The 0–0 Franck–Condon factor for ⁴⁰Ca³⁵Cl → ⁴⁰Ca³⁵Cl⁺

In the photoionization of ⁴⁰Ca³⁵Cl, each electronic state has a vibrational Hamiltonian H = −B d²/dρ² + V on ρ = r/rₑ > 0, where r is the bond length and z = 1 − 1/ρ. In cm⁻¹, for the reduced mass 18.65 u, without rotation or electron spin:

⁴⁰Ca³⁵Cl (²Σ⁺): rₑ = 2.476 Å, B = 0.1474, V = 224500z² − 264000z³ − 258000z⁴ + 327000z⁵ + 11000000z⁶, fitted to CCSD(T)/def2-TZVPP energies from 2.19 to 2.83 Å.
⁴⁰Ca³⁵Cl⁺ (¹Σ⁺): rₑ = 2.36 Å, B = 0.1623, V = 302900z² − 296000z³ − 378000z⁴ + 539000z⁵ + 15000000z⁶, fitted to CCSD(T)/def2-TZVPP energies from 2.10 to 2.67 Å.

Outside those ranges each V is only made to keep a single well. These rounded numbers define the problem. Use energy bounds to enclose q, the squared overlap in r of the two exact ground states. All claims are about this model, not about experiment.

Bounds, including any figure marked "at least", are rounded outwards (lower ones down, upper ones up), with Eckart's ε − L and α rounded up, and β − L down. Percentages, ratios and ⟨V⟩ (as ε less the kinetic energy) come from the printed numbers, but ε − L for several functions does not.

If a trial state has energy ε, and L ≤ E₀ and ε < β ≤ E₁, then Eckart's inequality limits its angle α from the ground state: sin²α ≤ (ε − L)/(β − L), in radians. A better L is Temple's, ε − σ²/(β − ε), where σ² is the energy variance. Kratzer's potential D(z − η)² supplies a first L, and β, through its levels D(1 − η)²(1 − g/n²), with g = D/B and n = v + ½ + √(g + ¼).

For ⁴⁰Ca³⁵Cl, V ≥ 182000(z − 0.00025)² − 0.06 (g = 1234700) gives L = 163.5, and V ≥ 181000z² gives β = 489. The state ρ^1231.9 exp(−1230ρ) has kinetic energy 0.1474·1230²/2462.8 = 90.5479 and ⟨V⟩ ≈ 90.9711, so ε ≤ 181.5190. Then sin²α ≤ 18.1/325.5, and α ≤ 0.239. Its energy variance is 27.71, so Temple's bound is L = 181.4288, which gives sin²α ≤ 0.0902/307.5 and α ≤ 0.0172. On a grid, uncertified, α = 0.0049.

For ⁴⁰Ca³⁵Cl⁺, V ≥ 256180z² (g = 1578400) gives L = 203.8, and V ≥ 257000(z − 0.0005)² − 1 gives β = 610. The state ρ^1364.73 exp(−1363ρ) has kinetic energy 0.1623·1363²/2728.46 = 110.5077 and ⟨V⟩ ≈ 110.8259, so ε ≤ 221.3336. Then sin²α ≤ 17.6/406.2, and α ≤ 0.210. Its energy variance is 25.43, so Temple's bound is L = 221.2681, which gives sin²α ≤ 0.0655/388.7 and α ≤ 0.0130. On a grid, uncertified, α = 0.0038.

In r the trial states decay as exp(−496.76898r) and exp(−577.54237r), and peak at 2.4798 and 2.3630 Å. With I(n, k) = Γ(n)/kⁿ their overlap is

I(2597.63, 1074.31135)/√(I(2464.8, 993.53796)·I(2730.46, 1155.08474)) ≈ 0.46983 ≈ cos 1.08170.

Angles between states obey the triangle inequality, so with Temple's bounds the exact states are 1.08170 ± 0.0302 apart, and 0.196 ≤ q ≤ 0.247. The table's later rows mix in neighbouring powers of ρ, equally on both sides, and θ is the angle between the two trial states.

functions | L from | ε − L of ⁴⁰Ca³⁵Cl | α of ⁴⁰Ca³⁵Cl | ε − L of ⁴⁰Ca³⁵Cl⁺ | α of ⁴⁰Ca³⁵Cl⁺ | θ | q | width/0.2210753 | time
1 | Kratzer | 18.1 | 0.239 | 17.6 | 0.210 | 1.0817 | [0.00, 0.66] | 299% | –
1 | Temple | 0.0902 | 0.0172 | 0.0655 | 0.0130 | 1.08170 | [0.196, 0.247] | 23% | 5 ms
3 | Temple | 0.0898 | 0.0171 | 0.0655 | 0.0130 | 1.08149 | [0.196, 0.247] | 23% | 9 ms
5 | Temple | 2.87×10⁻⁵ | 0.000306 | 1.14×10⁻⁵ | 0.000172 | 1.0813035 | [0.22067, 0.22147] | 0.36% | 10 ms
7 | Temple | 8.17×10⁻⁷ | 5.16×10⁻⁵ | 4.09×10⁻⁷ | 3.25×10⁻⁵ | 1.08129976 | [0.22100, 0.22115] | 0.068% | 20 ms
9 | Temple | 4.62×10⁻⁹ | 3.88×10⁻⁶ | 5.96×10⁻¹⁰ | 1.24×10⁻⁶ | 1.081299448 | [0.2210667, 0.2210753] | 0.0039% | 30 ms

Three functions gain almost nothing over one. From 1 to 9 functions the sum of Temple's two gaps shrinks 3.0×10⁷-fold, but that of the angles, which go as their square roots, only 5900-fold. In the last row ⁴⁰Ca³⁵Cl contributes 76% of the total. Harmonic states exp(−a(r − rₑ)²/2), with a₁ = 201.307 and a₂ = 245.282 Å⁻² and centres 0.116 Å apart, would give q = [2√(a₁a₂)/(a₁ + a₂)]·exp(−0.116²a₁a₂/(a₁ + a₂)) ≈ 0.22478, too high by at least 0.0037. In the Franck–Condon approximation, at least 77.8% of the transitions leave ⁴⁰Ca³⁵Cl⁺ vibrationally excited. The nine functions put the zero-point energies in [181.49351, 181.49352] and [221.31430, 221.31431], so it changes by an amount in [39.82078, 39.82080] cm⁻¹.

Gaps and ratios use the printed bounds unless stated. Intermediate decimals and uncertified values are each rounded from full precision.